Cutting a C₁₁H₁₁ anion with one square into fragments: lower bounds in the extended Hubbard model

The neutral parent is C₁₁H₁₁, with the SMILES [CH2]C(=C)C(C=C)=CC1=CC=C1. Its 11 carbons, numbered in that order, have one π orbital each, and the 11 bonds are 1–2–3, 4–5–6, 7–8–9–10–11, 2–4, 4–7 and 8–11. The Hamiltonian is H = −t Σ hᵢⱼ + U Σ nᵢ↑nᵢ↓ + V Σ (nᵢ − 1)(nⱼ − 1), where hᵢⱼ = Σσ (c†ᵢσ cⱼσ + h.c.) hops along a bond. Here t = 1, U = 8 and V = 1.5 on the bonds, so energies are in units of t.

We bound E₀, the lowest energy of this finite lattice model with 12 π electrons, using interacting pieces of at most six atoms.

Bounds are rounded outwards (lower ones down, upper ones up, after a tiny safety margin that can shift even round values). Gaps and percentages come from the printed numbers.

From above, the best determinant found, with Sᶻ = 1, gives 3.650 and a Lanczos vector of spin 1 over 213,444 determinants gives E₀ ≤ 2.334, with a hopping energy of −8.38. For a lower bound, put xᵢ = nᵢ − 1 and qᵢ = xᵢ²/2. Since Σxᵢ = 1, the on-site terms equal 8Σqᵢ + 4, and any multiple μ(Σxᵢ − 1) can be subtracted. If H is cut into pieces, E₀ is at least the sum of their lowest eigenvalues, each taken over all electron numbers N and spins S (Anderson's bound).

Start with the bonds. Each term is shared equally among those of the 11 pieces that contain it. Here μ = 3.6, which leaves a constant of 7.6. Like pieces share a row.

piece | how many | N, S | energy ≥
−h₁₂ + 8q₁ + (8/3)q₂ − 3.6x₁ − 1.2x₂ + 1.5x₁x₂ | 2 | 2, 0 | −1.073
−h₂₄ + (8/3)(q₂ + q₄) − 1.2(x₂ + x₄) + 1.5x₂x₄ | 1 | 2, 0 | −1.501
−h₄₅ + (8/3)q₄ + 4q₅ − 1.2x₄ − 1.8x₅ + 1.5x₄x₅ | 5 | 2, 0 | −1.318
−h₅₆ + 4q₅ + 8q₆ − 1.8x₅ − 3.6x₆ + 1.5x₅x₆ | 1 | 2, 0 | −0.845
−h₉,₁₀ + 4(q₉ + q₁₀) − 1.8(x₉ + x₁₀) + 1.5x₉x₁₀ | 2 | 2, 0 | −1.109

So E₀ ≥ 7.6 − 2×1.073 − 1.501 − 5×1.318 − 0.845 − 2×1.109 = −5.700. The pieces' ground states disagree: ⟨q₅⟩ is 0.083 in {5, 6} but 0.155 in {4, 5} (the symmetry-averaged trial state has 0.092). Moving a little of a term to the piece where it contributes the higher energy raises the sum.

The next table tunes the shares, then adds a free-electron piece that spans the whole graph (its minimum is −Σ|one-electron levels|), and then lets overlapping pieces trade terms Sᵢ·Sⱼ, xᵢxⱼ and longer hops that cancel in the sum. Each entry has its own tuned μ. A piece that lies inside a larger one is dropped. A linking piece is a bond that those rings miss, with its neighbours if that makes at most six.

pieces | how many | atoms in each | equal | tuned | free piece | trades | gap/hopping energy | seconds
bonds | 11 | 2 | −5.577 | −5.290 | −2.234 | −2.234 | 55% | 1.8
stars (an atom and its neighbours) | 8 | 3–4 | −0.012 | 0.943 | 0.943 | 0.971 | 16% | 5.6
connected triples | 14 | 3 | −1.163 | −0.271 | −0.199 | 0.011 | 28% | 5.2
squares with linking pieces | 5 | 4–6 | 0.465 | 1.770 | 1.770 | 1.901 | 5.2% | 22
connected sets of four | 16 | 4 | −0.609 | 1.474 | 1.474 | 1.617 | 8.6% | 14
bonds with all their neighbours | 5 | 5–6 | 0.654 | 2.005 | 2.005 | 2.083 | 3.0% | 14

For the bonds with all their neighbours, the three steps remove 80%, 0% and 5% of the equal shares' gap.

Here is a whole certificate on the bonds with all their neighbours, with the shares from the column “tuned” rounded. Here μ = 2.86, which leaves a constant of 6.86. A piece's slack is its mean in the trial state less its bound.

piece | copies | N, S | energy ≥ | slack
−(h₁₂ + h₂₃) − 0.8h₂₄ − 0.23h₄₅ − 0.5h₄₇ + 8(q₁ + q₃) + 7.43q₂ + 4.16q₄ + 0.85q₅ + 1.78q₇ − 2.86(x₁ + x₃) − 2.73x₂ − 1.48x₄ − 0.25x₅ − 0.61x₇ + 1.5(x₁x₂ + x₂x₃) + 1.05x₂x₄ + 0.74x₄x₅ + 0.72x₄x₇ | 1 | 6, 0 | −1.578 | 0.117
−0.17h₂₄ − 0.74h₄₅ − 0.4h₄₇ − h₅₆ + 0.51q₂ + 3.41q₄ + 7.07q₅ + 8q₆ + 1.58q₇ − 0.12x₂ − 1.22x₄ − 2.59x₅ − 2.86x₆ − 0.57x₇ + 0.42x₂x₄ + 0.72x₄x₅ + 0.69x₄x₇ + 1.5x₅x₆ | 1 | 6, 0 | −1.173 | 0.104
−0.03(h₂₄ + h₄₅) − 0.1h₄₇ − 0.05h₇₈ + 0.06q₂ + 0.42q₄ + 0.08q₅ + 0.65q₇ + 0.23q₈ − 0.01x₂ − 0.16x₄ − 0.02x₅ − 0.24x₇ − 0.1x₈ + 0.03x₂x₄ + 0.04x₄x₅ + 0.09x₄x₇ + 0.18x₇x₈ | 1 | 6, 0 | −0.124 | 0.028
0.01(q₄ + q₈) + 0.02q₇ − 0.01x₇ + 0.01x₇x₈ | 1 | 3, 1/2 | −0.006 | 0.009
−0.95h₇₈ − (h₈₉ + h₈,₁₁ + h₉,₁₀ + h₁₀,₁₁) + 3.97q₇ + 7.76q₈ + 8(q₉ + q₁₀ + q₁₁) − 1.43x₇ − 2.76x₈ − 2.86(x₉ + x₁₀ + x₁₁) + 1.31x₇x₈ + 1.5(x₈x₉ + x₈x₁₁ + x₉x₁₀ + x₁₀x₁₁) | 1 | 6, 0 | −1.989 | 0.085

So E₀ ≥ 6.86 − 1.578 − 1.173 − 0.124 − 0.006 − 1.989 = 1.990. The slacks add up to 0.343, which is this certificate's gap up to rounding, and 34% of that lies in the piece on {1, 2, 3, 4, 5, 7}. The best entry in the table of all the cuts gives 2.083 ≤ E₀ ≤ 2.334.